A Delsarte–Yudin test of an extended cyclic code of length 9 and dimension 3 over GF(3) as a ground state of −ln r on S¹⁷

N = 27 classical particles lie on the unit sphere in ℝ¹⁸, and r is the chord between two. The energy E sums −ln r over all 351 pairs, and E₀ is its minimum. The candidate is the sequences of length 8 over GF(3) that obey the linear recurrence with characteristic polynomial z³ + z² + 1, each followed by its sum, with each symbol replaced by a vertex of an equilateral triangle centred at 0 and the whole vector normalized.

Bounds are rounded outwards (lower ones down, upper ones up). Unlike other decimals, differences from a bound (also as percentages) use its printed value.

Words that differ in w places have the inner product 1 − (1/6)w. The code is linear, and listing it gives each word's partners as 24 at w = 6, 2 at w = 9.

With t = x·y = 1 − r²/2, a pair has f(t) = −½ ln(2 − 2t). The zonal polynomials of S¹⁷ are P₁ = t, P₂ = (18t² − 1)/17, P₃ = (20t³ − 3t)/17, … Decimals are calculated from unrounded values, and then rounded.
t | partners n | f | P₂ | P₃
−1/2 | 2 | −0.5493061 | 7/34 | −1/17
0 | 24 | −0.3465736 | −1/17 | 0
So E/N = ½ Σ n f = −4.708189. The candidate's structure factors S_k = 1 + Σ n P_k are S₁ = 0, S₂ = 0, S₃ = 15/17, so it's a 2-design. Any configuration's S_k are sums of squares, and for h = Σ c_k P_k,
2E/N = 27c₀ − h(1) + Σ n (f − h) + Σ_(k≥1) c_k S_k.
A bound needs h ≤ f and c₁, c₂, … ≥ 0.

Interpolating f at its own −1/2, −1/2, 0, 0 gives Newton coefficients −0.5493061, 0.3333333, 0.1442635, 0.08961247, and h = −0.3335805 + 0.5134419 P₁ + 0.2208829 P₂ + 0.0761706 P₃. It proves E₀/N ≥ −4.74180, and misses the candidate by (c₃S₃)/2 ≈ 0.0336.

In an ideal 2-design, the 26 partners would have Σt = −1, Σt² = 1/2. Radau quadrature puts them at −1 and the root of 50t + 1, with weights 0.49, 25.51. The divided differences of f at −1, −1/50, −1/50 are
order 0: −0.6931472, −0.3564749, −0.3564749
order 1: 0.3435431, 0.4901961
order 2: 0.1496459
Newton's products expand as
t + 1 = 1 + P₁
(t + 1)(t + 1/50) = 17/225 + (51/50) P₁ + (17/18) P₂
So h = −0.3382975 + 0.4961819 P₁ + 0.1413322 P₂. The slack f − h = (t + 1)(t + 1/50)² f⁽³⁾(ξ)/6 is nonnegative, like every derivative of f. Hence E₀/N ≥ (27c₀ − h(1))/2 ≈ (27 × (−0.3382975) − 0.2992166)/2, and
−4.71663 ≤ E₀/N ≤ −4.70818.

These bounds differ by 0.00845, which is 2.1% of the 0.400 saved over random positions. Of the slack, 94.7% comes from t = −1/2 and 5.3% from t = 0. The best of 100 numerical descents has the candidate's energy, to 0.01% of the gap, so its optimality is left open here.

Lower degrees give −4.751 (degree 1, contacts at −0.038).